Effective mass along ∇x from the ground state's density, in a body-centred tetragonal lattice with space group I4

In the infinite continuum, H = −∇² + (∇²√ρ)/√ρ has ground state √ρ, where

ρ = 1 + 0.1 C₁ + 0.35 C₂
C₁ = cos x sin z + cos y sin z
C₂ = cos(2x + y) cos z + cos(x − 2y) cos z

The coordinates are the phases of the reciprocal basis vectors, in which ∇² = ∂x² + ∂y² + 0.75∂z². For small k along ∇x the lowest band is φ|k|². Bound φ = m/m*, which is also a mean-field condensate's superfluid fraction at this density.

Bounds and percentage ranges are rounded outwards (lower limits down, upper ones up). Percentages come from the printed numbers.

For periodic u, the state √ρ exp(iκ(x + u)) has energy κ²J, where J = ⟨ρ|∇(x + u)|²⟩ is a mean over the cell. The best u is exact to order κ², so φ = min J. Subdividing the cell proves 0.27 ≤ ρ ≤ 1.73, so φ ≥ 0.27. By Cauchy–Schwarz, any conserved current also gives a lower bound. A uniform one gives φ ≥ 1/⟨1/ρ⟩ ≥ 0.91, and straight streamlines (Leggett) the mean of each line's harmonic mean, φ ≥ 0.92. At fixed x, ρ averages to 1, so no u(x) improves on φ ≤ 1.

Any u has a residual r = ∇·ρ∇(x + u), and correcting it would lower J by exactly ⟨r (−∇·ρ∇)⁻¹ r⟩. Replacing ρ there by its extremes puts the minimum between J − R/0.27 and J − R/1.73, where R = ⟨r (−∇²)⁻¹ r⟩. These 25 waves are needed, with −∇²f = tf:

wave | t | mean square
f₁ = sin x sin z | 1.75 | 1/4
f₂ = sin(2x + y) cos z | 5.75 | 1/4
f₃ = sin(x − 2y) cos z | 5.75 | 1/4
f₄ = sin(x + y) | 2 | 1/2
f₅ = sin(x − y) | 2 | 1/2
f₆ = sin 2x | 4 | 1/2
f₇ = sin(x + y) sin 2z | 5 | 1/4
f₈ = sin(x + y) cos 2z | 5 | 1/4
f₉ = sin(x − y) sin 2z | 5 | 1/4
f₁₀ = sin(x − y) cos 2z | 5 | 1/4
f₁₁ = sin 2x sin 2z | 7 | 1/4
f₁₂ = sin 2x cos 2z | 7 | 1/4
f₁₃ = sin 2y sin 2z | 7 | 1/4
f₁₄ = sin(3x − y) | 10 | 1/2
f₁₅ = sin(x + 3y) | 10 | 1/2
f₁₆ = sin(2x + 2y) sin 2z | 11 | 1/4
f₁₇ = sin(2x − 2y) sin 2z | 11 | 1/4
f₁₈ = sin(3x + y) sin 2z | 13 | 1/4
f₁₉ = sin(3x − y) cos 2z | 13 | 1/4
f₂₀ = sin(x + 3y) cos 2z | 13 | 1/4
f₂₁ = sin(x − 3y) sin 2z | 13 | 1/4
f₂₂ = sin(4x + 2y) | 20 | 1/2
f₂₃ = sin(2x − 4y) | 20 | 1/2
f₂₄ = sin(4x + 2y) cos 2z | 23 | 1/4
f₂₅ = sin(2x − 4y) cos 2z | 23 | 1/4

∇x·∇C₁ = −f₁ and ∇x·∇C₂ = −2 f₂ − f₃. So u = 0 has r = −0.1 f₁ − 0.7 f₂ − 0.35 f₃ and R = 0.1²×(1/4)/1.75 + 0.7²×(1/4)/5.75 + 0.35²×(1/4)/5.75 ≈ 0.02806, giving 0.896 ≤ φ ≤ 0.984, which gains nothing from below. Next vary u in f₁, f₂ and f₃.

−∇·(C₁∇f₁) = (1/4) f₄ + (1/4) f₅ + (1/2) f₆ − (5/8) f₈ − (5/8) f₁₀ − (7/8) f₁₂
−∇·(C₂∇f₁) = −(1/8) f₇ + (3/8) f₁₃ + (7/8) f₁₇ + (9/8) f₁₈
−∇·(C₁∇f₂) = (9/8) f₇ + (11/8) f₁₁ + (15/8) f₁₆ + (17/8) f₁₈
−∇·(C₂∇f₂) = (5/4) f₁₄ + (5/4) f₁₅ + (13/8) f₁₉ + (13/8) f₂₀ + (5/2) f₂₂ + (23/8) f₂₄
−∇·(C₁∇f₃) = (9/8) f₉ − (11/8) f₁₃ + (15/8) f₁₇ + (17/8) f₂₁
−∇·(C₂∇f₃) = (5/4) f₁₄ − (5/4) f₁₅ + (13/8) f₁₉ − (13/8) f₂₀ + (5/2) f₂₃ + (23/8) f₂₅

With coefficients c₁, c₂ and c₃, J = 1 + 0.05 c₁ + 0.35 c₂ + 0.175 c₃ + 0.4375 c₁² + 1.4375 c₂² + 1.4375 c₃². Near its minimum, u = −0.06 f₁ − 0.12 f₂ − 0.06 f₃ has J ≈ 0.97195 and
r = 0.005 f₁ − 0.01 f₂ − 0.005 f₃ + 0.0015 f₄ + 0.0015 f₅ + 0.003 f₆ + 0.010875 f₇ − 0.00375 f₈ + 0.00675 f₉ − 0.00375 f₁₀ + 0.0165 f₁₁ − 0.00525 f₁₂ − 0.000375 f₁₃ + 0.07875 f₁₄ + 0.02625 f₁₅ + 0.0225 f₁₆ + 0.029625 f₁₇ + 0.049125 f₁₈ + 0.102375 f₁₉ + 0.034125 f₂₀ + 0.01275 f₂₁ + 0.105 f₂₂ + 0.0525 f₂₃ + 0.12075 f₂₄ + 0.060375 f₂₅.
Then R ≈ 0.001224 (its largest parts being 25% from f₁₄, 23% from f₂₂ and 16% from f₁₉), so 0.9674 ≤ φ ≤ 0.9713. The best u has the symmetry of ∇x·∇ρ, and all such waves up to a cutoff give:

symmetrized waves in u | J ≤ | φ ≥ | φ ≤ | width/(1 − φ) | time
20 with t ≤ 5.75 | 0.9720 | 0.9673 | 0.9713 | 14% | 0.7 ms
50 with t ≤ 11.75 | 0.9716 | 0.9682 | 0.9711 | 9.8% | 0.8 ms
114 with t ≤ 20 | 0.97086 | 0.96976 | 0.97069 | 3.2% | 1 ms
260 with t ≤ 35.75 | 0.970518 | 0.970418 | 0.970503 | 0.29% | 3 ms
362 with t ≤ 45 | 0.970513 | 0.970428 | 0.970500 | 0.24% | 5 ms

So 1.030396 ≤ m*/m ≤ 1.030474. The table's percentages take 1 − φ as 0.0295. Second order in ρ − 1 gives 1 − 0.02806, which is provably too high, by 4.8% to 5.2% of 1 − φ. Along ∇z, φ lies in [0.9894, 0.9895], so that direction is lighter.

Changing the modulation gives:

ρ | second order | certified φ
1 + 0.05 C₁ + 0.175 C₂ | 0.9930 | [0.9929, 0.9930]
1 + 0.35 C₂ | 0.9734 | [0.9719, 0.9721]
1 + 0.1 C₁ | 0.9986 | [0.9985, 0.9986]